Three lower bounds compared for a sech-type well in four-dimensional hyperbolic space

(a) A particle in four-dimensional hyperbolic space of curvature −1 has H = −∇² + V with V = −20 sech⁴r (ħ²/2m = 1), where r is the distance from a fixed point. E₀ is its lowest energy. Bound E₀ by a solvable potential, by a factorization and by Temple's inequality.
(b) As in (a), with V = −60 sech⁴r.

Bounds are rounded outwards (lower ones down, upper ones up), and energy variances are rounded up. Gaps, percentages and ratios of misses come from the rounded numbers as printed.

(a) The ground state has no node, so work among radial states. Here ∇²ψ = ψ″ + 3ψ′ coth r, with weight sinh³r. Put y = sech²r ∈ (0, 1], so that y′ = −2y tanh r, tanh²r = 1 − y and V = −20y².

The Pöschl–Teller potential V₀ = −20y has levels eₙ = 9/4 − (5/2 − 2n)² for n < 5/4, and a continuum from 9/4. Since
  V − V₀ = 20y − 20y² = 20y(1 − y) ≥ 0
min–max gives E₀ ≥ −4.

For real W(r), integrating ‖ψ′ + Wψ‖² by parts gives H = A†A + U, with A = d/dr + W and U = V + div W − W², where div W = W′ + 3W coth r. As A†A ≥ 0, E₀ ≥ inf U, and a number lies under U if the difference can be written with no negative term. With W = (a + by) tanh r, U = 3a − a² + (a² − 2ab + a + b)y + (2ab − b² + 3b − 20)y² + b²y³, and inf U is largest near a = 3.04 and b = 2.05. For W = (76/25 + 52y/25) tanh r,
  div W = 228/25 + 128y/25 + 156y²/25 and W² = 5776/625 + 2128y/625 − 208y²/25 − 2704y³/625
  U = −76/625 + 1072y/625 − 136y²/25 + 2704y³/625
  U + 1/8 = (289/67)y(y − 268/425)² + 543y³/41875 + 17/5000 ≥ 0
so E₀ ≥ −1/8 = −0.125.

Let E₁ be the bottom of the rest of the spectrum in this sector. With the same comparison to V₀ = −20y, min–max gives E₁ ≥ 2. If E₁ ≥ ρ, then (H − E₀)(H − ρ) ≥ 0, so a state of mean energy η < ρ and variance σ² gives Temple's bounds η − σ²/(ρ − η) ≤ E₀ ≤ η.

For ψ = (1 + y)φ with φ = (sech r)^(7/2), Hψ = (−7/4 + 2y + 63y²/4 − 20y³)φ. Averaging over the normalized φ², ⟨yⁿ⁺¹⟩/⟨yⁿ⟩ = (n + 2)/(n + 4), so ⟨y⟩ = 1/2, ⟨y²⟩ = 3/10, ⟨y³⟩ = 1/5, ⟨y⁴⟩ = 1/7, ⟨y⁵⟩ = 3/28 and ⟨y⁶⟩ = 1/12. Then
  ‖ψ‖² = ⟨1 + 2y + y²⟩ = 1 + 1 + 3/10 = 23/10
  (ψ, Hψ) = ⟨−7/4 + y/4 + 71y²/4 − 17y³/4 − 20y⁴⟩ = −7/4 + 1/8 + 213/40 − 17/20 − 20/7 = −1/140
  ‖Hψ‖² = ⟨49/16 − 7y − 409y²/8 + 133y³ + 2689y⁴/16 − 630y⁵ + 400y⁶⟩ = 49/16 − 7/2 − 1227/80 + 133/5 + 2689/112 − 135/2 + 100/3 = 1121/1680
so η = (−1/140)/(23/10) = −1/322 and σ² = (1121/1680)/(23/10) − (1/322)² < 0.291. Thus E₀ ≥ −1/322 − 0.291/(2 + 1/322) > −0.149.

So −0.125 ≤ E₀ ≤ −0.003, a gap of 5.4% of the binding energy (2.28 below the continuum at 9/4). Numerically (uncertified) E₀ ≈ −0.0269. On the same scale the lower bounds −4.000, −0.125 and −0.149 miss it by 174%, 4.3% and 5.4%, and the upper by 1.0%. Here the factorization comes 0.1221/0.0981 ≈ 1.2 times closer than Temple's inequality.

(b) Put y = sech²r ∈ (0, 1], so that y′ = −2y tanh r, tanh²r = 1 − y and V = −60y².

The Pöschl–Teller potential V₀ = −56y has levels eₙ = 9/4 − (11/2 − 2n)² for n < 11/4, and a continuum from 9/4. Since
  V − V₀ + 4 = 4 + 56y − 60y² = (1 − y)(4 + 60y) ≥ 0
min–max gives E₀ ≥ −28 − 4 = −32.

With W = (a + by) tanh r, U = 3a − a² + (a² − 2ab + a + b)y + (2ab − b² + 3b − 60)y² + b²y³, and inf U is largest near a = 6.37 and b = 3.36. For W = (19/3 + 41y/12) tanh r,
  div W = 19 + 39y/4 + 41y²/4 and W² = 361/9 + 19y/6 − 1517y²/48 − 1681y³/144
  U = −190/9 + 79y/12 − 871y²/48 + 1681y³/144
  U + 43/2 = 7/18 + 79y/12 − 871y²/48 + 1681y³/144 = (y − 4/5)²(383/720 + 1681y/144) + (109/2250 − 11y/300) ≥ 0
so E₀ ≥ −43/2 = −21.5.

The Pöschl–Teller potential V₀ = −550y/9 has levels eₙ = 9/4 − (35/6 − 2n)² for n < 35/12, and a continuum from 9/4. Since
  V − V₀ = 550y/9 − 60y² = y(550/9 − 60y) ≥ 0
min–max gives E₁ ≥ −112/9.

For ψ = φ = sech⁹r, (H + 54)ψ = (90y − 60y²)φ. Averaging over the normalized φ², ⟨yⁿ⁺¹⟩/⟨yⁿ⟩ = (2n + 15)/(2n + 19), so ⟨y⟩ = 15/19, ⟨y²⟩ = 85/133, ⟨y³⟩ = 85/161 and ⟨y⁴⟩ = 51/115. Then
  (ψ, (H + 54)ψ) = ⟨90y − 60y²⟩ = 1350/19 − 5100/133 = 4350/133
  ‖(H + 54)ψ‖² = ⟨8100y² − 10800y³ + 3600y⁴⟩ = 688500/133 − 918000/161 + 36720/23 = 468180/437
so η = −54 + 4350/133 = −2832/133 and σ² = 468180/437 − (4350/133)² < 1.62. Thus E₀ ≥ −2832/133 − 1.62/(−112/9 + 2832/133) > −21.477.

So −21.477 ≤ E₀ ≤ −21.293, a gap of 0.78% of the binding energy (23.6 below the continuum at 9/4). Numerically (uncertified) E₀ ≈ −21.3356. On the same scale the lower bounds −32.000, −21.500 and −21.477 miss it by 45%, 0.70% and 0.60%, and the upper by 0.18%. Here Temple's inequality comes 0.1644/0.1414 ≈ 1.2 times closer than the factorization.